Quantum energy of a crystal with the three-sublattice triangular structure at T = 1/4

An infinite planar crystal has lattice vectors (1, 1) and (−1, 2) along two unit axes at 60°, with A of mass 4 at (0, 0), B of mass 1 at (1, 0) and C of mass 6 at (2, 0). Each pair along a unit vector n has energy ½κ(n·(u − u′))² in its in-plane displacements, with κ = 6 at distance 1 and κ = 1 at distance √3. With ħ and Boltzmann's constant 1, bound W, the excess of the quantum over the classical mean energy per mode.

Bounds are rounded outwards (lower ones down, upper ones up), and the gaps between them come from the printed numbers.

W is the mean of g = T(y coth y − 1), y = 2√x, over the eigenvalues x = ω² of D, the matrix of force constants with each row divided by the mass of its site. As a sum of 2Tx/(x + ν²) over Matsubara frequencies ν, g(x) has derivatives of alternating sign. Since (a − b)² ≤ 2a² + 2b² for each spring, x is at most twice the highest ω² of one atom with the rest clamped, so x ≤ 42.

Site A has three springs of 6 to mass 6, three springs of 6 to mass 1 and six springs of 1 to mass 4, so its own block of D has eigenvalues 21/4, 21/4 and it adds to tr D² 2×(21/4)² + 3×3/2 + 3×9 + 6×1/16 = 87.
Site B has three springs of 6 to mass 6, three springs of 6 to mass 4 and six springs of 1 to mass 1, so its own block of D has eigenvalues 21, 21 and it adds to tr D² 2×21² + 3×6 + 3×9 + 6×1 = 933.
Site C has three springs of 6 to mass 4, three springs of 6 to mass 1 and six springs of 1 to mass 6, so its own block of D has eigenvalues 7/2, 7/2 and it adds to tr D² 2×(7/2)² + 3×3/2 + 3×6 + 6×1/36 = 283/6.

For k = 0, 1, …, the moments mₖ = ⟨xᵏ⟩ begin 1, 119/12, 6403/36, 26225063/6912, then about 84393.2, 1.89870×10⁶. The means of (42 − x)xᵏ begin 385/12, 8591/36, 25408729/6912, then about 74960.5, 1.64582×10⁶. These means, and the rules and series below, use the unrounded moments.

A Gauss, Radau or Lobatto rule replaces the spectrum by a few weighted nodes with the same moments up to order K, fixing none, one or both ends of x's range as nodes. The others are the roots of a polynomial that is orthogonal under the weight which vanishes at those ends. The rule integrates a Hermite interpolant of g, whose remainder has one sign, so rules with a node at 0 give lower bounds and the others upper bounds.
K = 1: Lobatto gives (55/72) g(0) + (17/72) g(42), so W ≥ 0.706.
   Gauss gives g(119/12), so W ≤ 1.325.
K = 2: Radau gives 0.4471 g(0) + 0.5529 g(6403/357), so W ≥ 1.032.
   Radau gives 0.9283 g(781/105) + 0.071714 g(42) ≈ 1.0338 + 0.2145, so W ≤ 1.249.
K = 3: Lobatto gives 0.3950 g(0) + 0.5825 g(15.40) + 0.02247 g(42) ≈ 0 + 0.997 + 0.067, so W ≥ 1.064.
   Gauss, from the roots of 732864x² − 18711668x + 55209369, gives 0.6522 g(3.404) + 0.3478 g(22.13) ≈ 0.4394 + 0.7311, so W ≤ 1.171.
K = 4: Radau, from the roots of x² − 27.054x + 102.63, gives 0.1189 g(0) + 0.5522 g(4.563) + 0.32888 g(22.491) ≈ 0 + 0.4520 + 0.6976, so W ≥ 1.149.
   Radau, from the roots of x² − 25.05x + 71.74, gives 0.6430 g(3.298) + 0.3555 g(21.75) + 0.001530 g(42) ≈ 0.424 + 0.740 + 0.005, so W ≤ 1.169.

Gaps are relative to the last row's midpoint, W ≈ 1.16, and some odd K are skipped.
K | W ≥ | W ≤ | gap/W
5 | 1.151 | 1.163 | 1.0%
6 | 1.1549 | 1.1609 | 0.52%
7 | 1.1556 | 1.1590 | 0.29%
8 | 1.15799 | 1.15892 | 0.080%
10 | 1.15818 | 1.15846 | 0.024%
12 | 1.158317 | 1.158376 | 0.0051%
14 | 1.158329 | 1.158343 | 0.0012%
16 | 1.1583357 | 1.1583395 | 0.00033%
18 | 1.15833662 | 1.15833732 | 6.0×10⁻⁵%
These rules and 18 exact moments took 0.6 s. The Wigner–Kirkwood series begins 119/36 − 6403/405 + 26225063/204120 − 93332159/81648 ≈ −1027, with growing terms. At K = 8, knowing only x ≤ 84 gives W ≤ 1.15896, and having no ceiling W ≤ 1.15900, which multiply the gap by 1.0 and 1.1.

Taking diagonal elements on A alone, with moments 1, 21/4, 87/2, 152283/256, 11444505/1024, 1934028095/8192, …, bounds its kinetic energy per coordinate: 0.54462140 ≤ ⟨p²/2m⟩ ≤ 0.54462165, where classically it is 1/8.